Bound states of a network with eight attractive vertices and one lead

The wires are AB, AC, BD, EG of length 1; CE, EF, FI of length 2; DI, EH of length 3. A half-infinite lead starts at A. A continuous ψ has the energy ∫ψ′² + Σαψ(vertex)², with α = −2 at D, E and F; α = −1 at A, B, C, G and I; α = 0 at H. Count the levels λ = −κ² below the continuum, and bound them.

Bounds on λ and κ are rounded outwards (lower ones down, upper ones up), and for the supersolution κ coth κℓ is rounded down and κ/sinh κℓ up. Percentages and factors come from the printed bounds, and are rounded up.

For given vertex values, named after the vertices, the least energy is approached with ψ linear on the wires and nearly constant on the leads:

A² + B² + C²/2 − 2D²/3 + E²/3 − F² + H²/3 − I²/6 − 2AB − 2AC − 2BD − CE − 2DI/3 − EF − 2EG − 2EH/3 − FI
= (1/3)(H − E)² + (A − B − C)² − (1/2)(C + 2B + E)² + 2(B − D/2 + E/2)² − (7/6)(D − 3E/7 + 2I/7)² − (F + E/2 + I/2)² + (5/28)(I + 3E/5)² + (2/5)(E − 5G/2)² − (5/2)G².

With four negative squares, there are exactly four negative levels.

Cutting every wire at its midpoint lowers all levels, and forcing ψ = 0 at a vertex's neighbours raises the lowest. Either way, each attractive vertex is left at the centre of a star, whose κ solves one equation.

vertex | cut star | pinned star
A | κ[1 + 2 tanh(κ/2)] = 1, κ ≤ 0.624 | unbound: Σ1/ℓ = 2 ≥ 1
B | κ[2 tanh(κ/2)] = 1, κ ≤ 1.044 | unbound: Σ1/ℓ = 2 ≥ 1
C | κ[tanh(κ/2) + tanh(κ)] = 1, κ ≤ 0.888 | unbound: Σ1/ℓ = 3/2 ≥ 1
D | κ[tanh(κ/2) + tanh(3κ/2)] = 2, κ ≤ 1.304 | κ[coth(κ) + coth(3κ)] = 2, κ ≥ 0.787
E | κ[tanh(κ/2) + 2 tanh(κ) + tanh(3κ/2)] = 2, κ ≤ 0.792 | unbound: Σ1/ℓ = 7/3 ≥ 2
F | κ[2 tanh(κ)] = 2, κ ≤ 1.2 | κ[2 coth(2κ)] = 2, κ ≥ 0.957
G | κ[tanh(κ/2)] = 1, κ ≤ 1.544 | unbound: Σ1/ℓ = 1 ≥ 1
I | κ[tanh(κ) + tanh(3κ/2)] = 1, κ ≤ 0.714 | κ[coth(2κ) + coth(3κ)] = 1, κ ≥ 0.323

So −2.39 ≤ λ₁ ≤ −0.915.

For given vertex values, the least energy plus κ²∫ψ² is a quadratic form. Its matrix Q has the diagonal α + κ×(leads) + Σκ coth κℓ and the off-diagonals −κ/sinh κℓ. At κ = 1.11, (κ coth κℓ, κ/sinh κℓ) is (1.380, 0.821) for ℓ = 1; (1.136, 0.244) for ℓ = 2; (1.112, 0.080) for ℓ = 3. Rounded down and applied to (6, 14, 4, 24, 3, 6, 7, 1, 3), Q gives

A: 2.870×6 − 0.821×(14 + 4) = 2.442
B: 1.760×14 − 0.821×(6 + 24) = 0.01
C: 1.516×4 − 0.821×6 − 0.244×3 = 0.406
D: 0.492×24 − 0.821×14 − 0.080×3 = 0.074
E: 2.764×3 − 0.244×(4 + 6) − 0.821×7 − 0.080×1 = 0.025
F: 0.272×6 − 0.244×(3 + 3) = 0.168
G: 0.380×7 − 0.821×3 = 0.197
H: 1.112×1 − 0.080×3 = 0.872
I: 1.248×3 − 0.080×24 − 0.244×6 = 0.36

Such a positive vector with no negative row (a supersolution) makes Q positive semidefinite, so λ₁ ≥ −1.2321. In general Q has one negative pivot for each level below −κ². Take the pivots from A to I.

At κ = 1.099 they are 2.85, 1.51, 1.22, 0.012, 2.62, 0.230, 0.088, 1.09, 0.098, and at 1.098 the negative one is I's −0.17, so −1.2079 ≤ λ₁ ≤ −1.2056.
At κ = 1.058 they are 2.75, 1.44, 1.14, −0.093, 2.54, 0.152, 0.026, 1.01, 0.091, and at 1.057 the negative ones are D's −0.095 and I's −0.017, so −1.1194 ≤ λ₂ ≤ −1.1172.
At κ = 0.936 they are 2.49, 1.25, 0.882, −0.433, 2.09, −0.079, 0.106, 0.935, 0.014, and at 0.935 the negative ones are D's −0.44, F's −0.081 and I's −0.026, so −0.8761 ≤ λ₃ ≤ −0.8742.
At κ = 0.465 they are 1.61, 0.563, −0.468, 0.050, −15.6, −0.715, 0.132, 0.528, 0.017, and at 0.464 the negative ones are C's −0.47, E's −20, F's −0.72 and I's −0.028, so −0.21623 ≤ λ₄ ≤ −0.21529.

Against those upper bounds, κ² of the deepest cut stars overstates the binding energies by at most 98%, 53%, 65% and a factor of 5.1, and the supersolution, with κ set just above the numerical ground state's, overstates the first by at most 2.2%.

With R the inverse of the zero-energy form's matrix, changing one α by −1/Rᵥᵥ makes that form singular, and a level passes through zero.

vertex | α | Rᵥᵥ | the count becomes
A | −1 | −3/5 | 3 for α ≥ 2/3
B | −1 | 2/5 | 5 for α < −7/2
C | −1 | −2/5 | 3 for α ≥ 3/2
D | −2 | −2/5 | 3 for α ≥ 1/2
E | −2 | 0 | 4 for every α
F | −2 | 2/5 | 5 for α < −9/2
G | −1 | −2/5 | 3 for α ≥ 3/2
H | 0 | 3 | 5 for α < −1/3
I | −1 | 28/5 | 5 for α < −33/28 ≈ −1.18